Which excitation classes a density-matrix bound needs: trisulfane (HSSSH), (8e, 8o)

The model geometry is C2, with these bond lengths in Å: S1–S2, S2–S3 2.07; S1–H1, S3–H2 1.35. Angles: S3–S2–S1 107°, H1–S1–S2 98°. Dihedral: S3–S2–S1–H1 86°. H is the Coulomb Hamiltonian of 8 electrons in the 8 natural orbitals of a ¹A CASSCF/cc-pVDZ solution, with 21 inner orbitals (11 a, 10 b) kept full. This finite model is defined by its integrals in double precision, and its lower bounds say nothing about the continuum.

Orbitals (C2 labels; main atomic weights):
1 (a): σ(S–H); S1/S3 3p 57%, H 1s 37%
2 (b): σ(S–H); S1/S3 3p 55%, H 1s 38%
3 (b): σ(S–S); S1/S3 3p 53%, S2 3p 39%
4 (a): σ(S–S); S2 3p 49%, S1/S3 3p 43%
5 (a): σ*(S–S); S1/S3 3p 46%, S2 3p 33%
6 (b): σ*(S–S); S2 3p 45%, S1/S3 3p 36%
7 (a): σ*(S–H); H 1s 52%, S1/S3 3p 37%
8 (b): σ*(S–H); H 1s 49%, S1/S3 3p 41%

The determinant Φ with occupations |22220000⟩ lies at −1193.7554 hartree. E is H's lowest singlet eigenvalue, in millihartree (mEh) from there, and −E will be called the correlation energy. If operators are sorted by whether each index is filled or empty in Φ, which classes tighten the lower bound?

Energy bounds are rounded outwards (lower ones down, upper ones up). The gaps and percentages that follow come from the printed numbers.

⟨H⟩ is linear in the one- and two-electron density matrices (the moments), so its minimum under conditions that every state obeys is a lower bound, here certified in interval arithmetic. The minimizing moments are called the optimum. With annihilators a, occupations n = a†a and their total N, ⟨B†B⟩ ≥ 0 for any linear combination B of monomials aa (D), a†a† (Q) or a†a (G). For aaa (T1) or a†aa (T2), the three-electron terms cancel in ⟨B†B + BB†⟩ ≥ 0. The moments are spin-invariant, and obey the sum rules ⟨X(N − 8)⟩ = ⟨XS_z⟩ = 0 for X = 1 or a†a.

Full CI (900 ¹A functions) gives a state Ψ with the leading weights |22220000⟩ 0.949, |22111100⟩ 0.010, |11220011⟩ 0.0080, |22202000⟩ 0.0063, |22020200⟩ 0.0039, |20220020⟩ 0.0022 and occupations 1.977, 1.977, 1.971, 1.970, 0.033, 0.025, 0.023, 0.023. Ψ proves E ≤ −64.9282 and is numerically exact, so a lower bound's gap to that is its own slack. DQG gives E ≥ −67.96 in 0.4 s, a gap of 3.0318 mEh, or 4.7% of the correlation energy.

Write o for an annihilator on the filled orbitals 1, 2, 3 and 4, and v for one on the empty 5, 6, 7 and 8. The column Φ has ⟨B†B⟩, or ⟨B†B + BB†⟩, in Φ for a monomial B on distinct spin orbitals. Moments are uncertified. Barring one class of monomials from the B of DQG gives:
class | monomials | Φ | E ≥ without it | factor on the gap
oo (D) | C(8,2) = 28 | 1 | −69.65 | ×1.56
ov (D) | 8×8 = 64 | 0 | −68.28 | ×1.11
vv (D) | C(8,2) = 28 | 0 | −69.66 | ×1.56
o†o† (Q) | C(8,2) = 28 | 0 | −69.32 | ×1.45
o†v† (Q) | 8×8 = 64 | 0 | −68.14 | ×1.06
v†v† (Q) | C(8,2) = 28 | 1 | −69.31 | ×1.45
o†o (G) | 8×8 = 64 | 0 | −175.5 | ×36.5
o†v (G) | 8×8 = 64 | 0 | −173.6 | ×35.8
v†o (G) | 8×8 = 64 | 1 | −161.8 | ×32.0
v†v (G) | 8×8 = 64 | 0 | −189.3 | ×41.0

Without vv, the optimum violates D, for example on orbitals 3 [σ(S–S)] and 6 [σ*(S–S)]. Take B₁ = a₃↓a₃↑ and B₂ = a₆↓a₆↑.
rounded mean of | Ψ | optimum
B₁†B₁ = n₃↑n₃↓ | 0.9777 | 0.9818
B₂†B₂ = n₆↑n₆↓ | 0.0057 | 0.0045
B₁†B₂ = a†₃↑a†₃↓a₆↓a₆↑ | −0.0631 | −0.0849
In the last column the cross term's size exceeds the Cauchy–Schwarz limit √(0.9818×0.0045) = 0.0665. For B = B₁ + 9B₂, ⟨B†B⟩ = 0.9818 + 81×0.0045 − 18×0.0849 = −0.1819, against 0.3036 in Ψ.

Without o†o†, the optimum violates Q, for example on orbitals 4 [σ(S–S)] and 5 [σ*(S–S)]. Take B₁ = a†₅↑a†₅↓ and B₂ = a†₄↑a†₄↓.
rounded mean of | Ψ | optimum
B₁†B₁ = (1−n₅↑)(1−n₅↓) = 1 − n₅↑ − n₅↓ + n₅↑n₅↓ | 0.9766 | 0.9791
B₂†B₂ = (1−n₄↑)(1−n₄↓) = 1 − n₄↑ − n₄↓ + n₄↑n₄↓ | 0.0077 | 0.0078
B₁†B₂ = a₅↓a₅↑a†₄↑a†₄↓ = a†₄↑a†₄↓a₅↓a₅↑ | −0.0800 | −0.0987
In the last column the cross term's size exceeds the Cauchy–Schwarz limit √(0.9791×0.0078) = 0.0874. For B = B₁ + 8B₂, ⟨B†B⟩ = 0.9791 + 64×0.0078 − 16×0.0987 = −0.1009, against 0.1894 in Ψ.

Without v†v, the optimum violates G, for example on orbitals 3 [σ(S–S)] and 5, 6 [σ*(S–S)]. Take B₁ = a†₃↑a₅↑ and B₂ = a†₆↑a₅↑.
rounded mean of | Ψ | optimum
B₁†B₁ = (1−n₃↑)n₅↑ = n₅↑ − n₃↑n₅↑ | 0.005 | 0.077
B₂†B₂ = n₅↑(1−n₆↑) = n₅↑ − n₅↑n₆↑ | 0.016 | 0.023
B₁†B₂ = −n₅↑a†₆↑a₃↑ | 0.000 | 0.164
In the last column the cross term's size exceeds the Cauchy–Schwarz limit √(0.077×0.023) = 0.042. For B = B₁ − B₂, ⟨B†B⟩ = 0.077 + 0.023 − 2×0.164 = −0.228, against 0.021 in Ψ.

Now add one three-index class to DQG. An eigenvalue is the least value of a condition's mean square over B with coefficients of norm 1, here at the DQG optimum (– if above −10⁻⁵).
class | monomials | Φ | eigenvalue | E ≥ | gap closed
ooo (T1) | C(8,3) = 56 | 1 | – | −67.96 | 0%
oov (T1) | C(8,2)×8 = 224 | 0 | −0.0035 | −65.968 | 66%
ovv (T1) | 8×C(8,2) = 224 | 0 | −0.0030 | −66.048 | 63%
vvv (T1) | C(8,3) = 56 | 1 | – | −67.96 | 0%
o†oo (T2) | 8×C(8,2) = 224 | 0 | −0.0027 | −67.93 | 1.0%
o†ov (T2) | 8×8×8 = 512 | 0 | −0.0037 | −65.968 | 66%
o†vv (T2) | 8×C(8,2) = 224 | 1 | – | −67.96 | 0%
v†oo (T2) | 8×C(8,2) = 224 | 1 | – | −67.96 | 0%
v†ov (T2) | 8×8×8 = 512 | 0 | −0.0036 | −65.858 | 69%
v†vv (T2) | 8×C(8,2) = 224 | 0 | −0.0032 | −67.94 | 0.7%

Within v†ov, the DQG optimum violates T2, for example on orbitals 4 [σ(S–S)] and 5, 6 [σ*(S–S)]. Take B₁ = a†₅↓a₆↑a₄↓ and B₂ = a†₆↓a₅↑a₄↓ (braces are anticommutators).
rounded mean of | Ψ | DQG
{B₁†, B₁} = n₄↓(1−n₅↓)n₆↑ + (1−n₄↓)n₅↓(1−n₆↑) = n₅↓ − n₄↓n₅↓ + n₄↓n₆↑ − n₅↓n₆↑ | 0.0131 | 0.0156
{B₂†, B₂} = n₄↓n₅↑(1−n₆↓) + (1−n₄↓)(1−n₅↑)n₆↓ | 0.0050 | 0.0023
{B₁†, B₂} = −[n₄↓ + (1−n₄↓)]a†₆↑a†₆↓a₅↓a₅↑ = −a†₆↑a†₆↓a₅↓a₅↑ | −0.0060 | −0.0070
In the last column the cross term's size exceeds the Cauchy–Schwarz limit √(0.0156×0.0023) = 0.0060. For B = B₁ + 2B₂, ⟨B†B + BB†⟩ = 0.0156 + 4×0.0023 − 4×0.0070 = −0.0032, against 0.0091 in Ψ. Alone, this 2×2 block gains next to nothing.

Two classes in the same B also bring their cross terms. The best six of the 21 pairs within T1 or T2:
pair | their separate shares | E ≥ | gap closed
o†vv with v†ov | 0% and 69% | −65.524 | 80%
o†ov with v†vv | 66% and 0.7% | −65.550 | 79%
o†oo with v†ov | 1.0% and 69% | −65.550 | 79%
o†ov with v†ov | 66% and 69% | −65.606 | 78%
oov with ovv | 66% and 63% | −65.625 | 77%
o†ov with v†oo | 66% and 0% | −65.761 | 73%

Across o†vv and v†ov, the DQG optimum violates T2, for example on orbitals 1 [σ(S–H)], 3 [σ(S–S)], 5, 6 [σ*(S–S)] and 8 [σ*(S–H)]. Take B₁ = a†₁↑a₈↑a₆↑, B₂ = a†₆↓a₅↑a₃↓ and B₃ = a†₅↓a₆↑a₃↓, with {B₁†, B₂} = 0.
rounded mean of | Ψ | DQG
{B₁†, B₁} = (1−n₁↑)n₆↑n₈↑ + n₁↑(1−n₆↑)(1−n₈↑) = n₁↑ − n₁↑n₆↑ − n₁↑n₈↑ + n₆↑n₈↑ | 0.97058 | 0.97802
{B₂†, B₂} = n₃↓n₅↑(1−n₆↓) + (1−n₃↓)(1−n₅↑)n₆↓ | 0.01281 | 0.01492
{B₃†, B₃} = n₃↓(1−n₅↓)n₆↑ + (1−n₃↓)n₅↓(1−n₆↑) | 0.00536 | 0.00315
{B₁†, B₃} = [n₆↑ + (1−n₆↑)]a†₅↓a†₈↑a₃↓a₁↑ = a†₅↓a†₈↑a₃↓a₁↑ | 0.00796 | 0.02046
{B₂†, B₃} = −[n₃↓ + (1−n₃↓)]a†₅↑a†₅↓a₆↓a₆↑ = −a†₅↑a†₅↓a₆↓a₆↑ | −0.00596 | −0.00705
For B = B₁ − 13B₂ − 28B₃, the last column gives ⟨B†B + BB†⟩ = 0.97802 + 169×0.01492 + 784×0.00315 − 56×0.02046 − 728×0.00705 = −0.30906, against 2.55307 in Ψ. Alone, this 3×3 block gains next to nothing.

Across o†ov and v†vv, the DQG optimum violates T2, for example on orbitals 3, 4 [σ(S–S)] and 5, 6 [σ*(S–S)]. Take B₁ = a†₄↓a₅↑a₃↑ and B₂ = a†₅↓a₆↑a₅↑.
rounded mean of | Ψ | DQG
{B₁†, B₁} = n₃↑(1−n₄↓)n₅↑ + (1−n₃↑)n₄↓(1−n₅↑) = n₄↓ − n₃↑n₄↓ + n₃↑n₅↑ − n₄↓n₅↑ | 0.0130 | 0.0144
{B₂†, B₂} = n₅↑(1−n₅↓)n₆↑ + (1−n₅↑)n₅↓(1−n₆↑) | 0.0014 | −0.0001
{B₁†, B₂} = −[n₅↑ + (1−n₅↑)]a†₃↑a†₅↓a₆↑a₄↓ = −a†₃↑a†₅↓a₆↑a₄↓ | −0.0022 | −0.0027
The last column's −0.0001 for B₂ is already impossible, and the cross term makes it worse. For B = B₁ + 4B₂, ⟨B†B + BB†⟩ = 0.0144 − 16×0.0001 − 8×0.0027 = −0.0088, against 0.0178 in Ψ. Alone, this 2×2 block gains next to nothing.

From the best pair, classes are added according to the eigenvalue that they expose at the last optimum.
added | eigenvalue | spin-adapted operators | E ≥ | gap over −E | DQG gap closed | seconds
o†vv, v†ov | −0.0065 | 280 | −65.524 | 0.92% | 80% | 0.7
o†oo | −0.0011 | 368 | −65.301 | 0.57% | 88% | 0.9
o†ov | −0.00050 | 560 | −65.1133 | 0.29% | 94% | 1.9
v†vv | −0.00012 | 648 | −65.0015 | 0.11% | 98% | 2.8
v†oo, ooo, oov, ovv, vvv | not calculated | 960 | −64.9773 | 0.076% | 98% | 4.8

With 29% of the operators, o†vv and v†ov bring 82% of what all of T1 and T2 bring.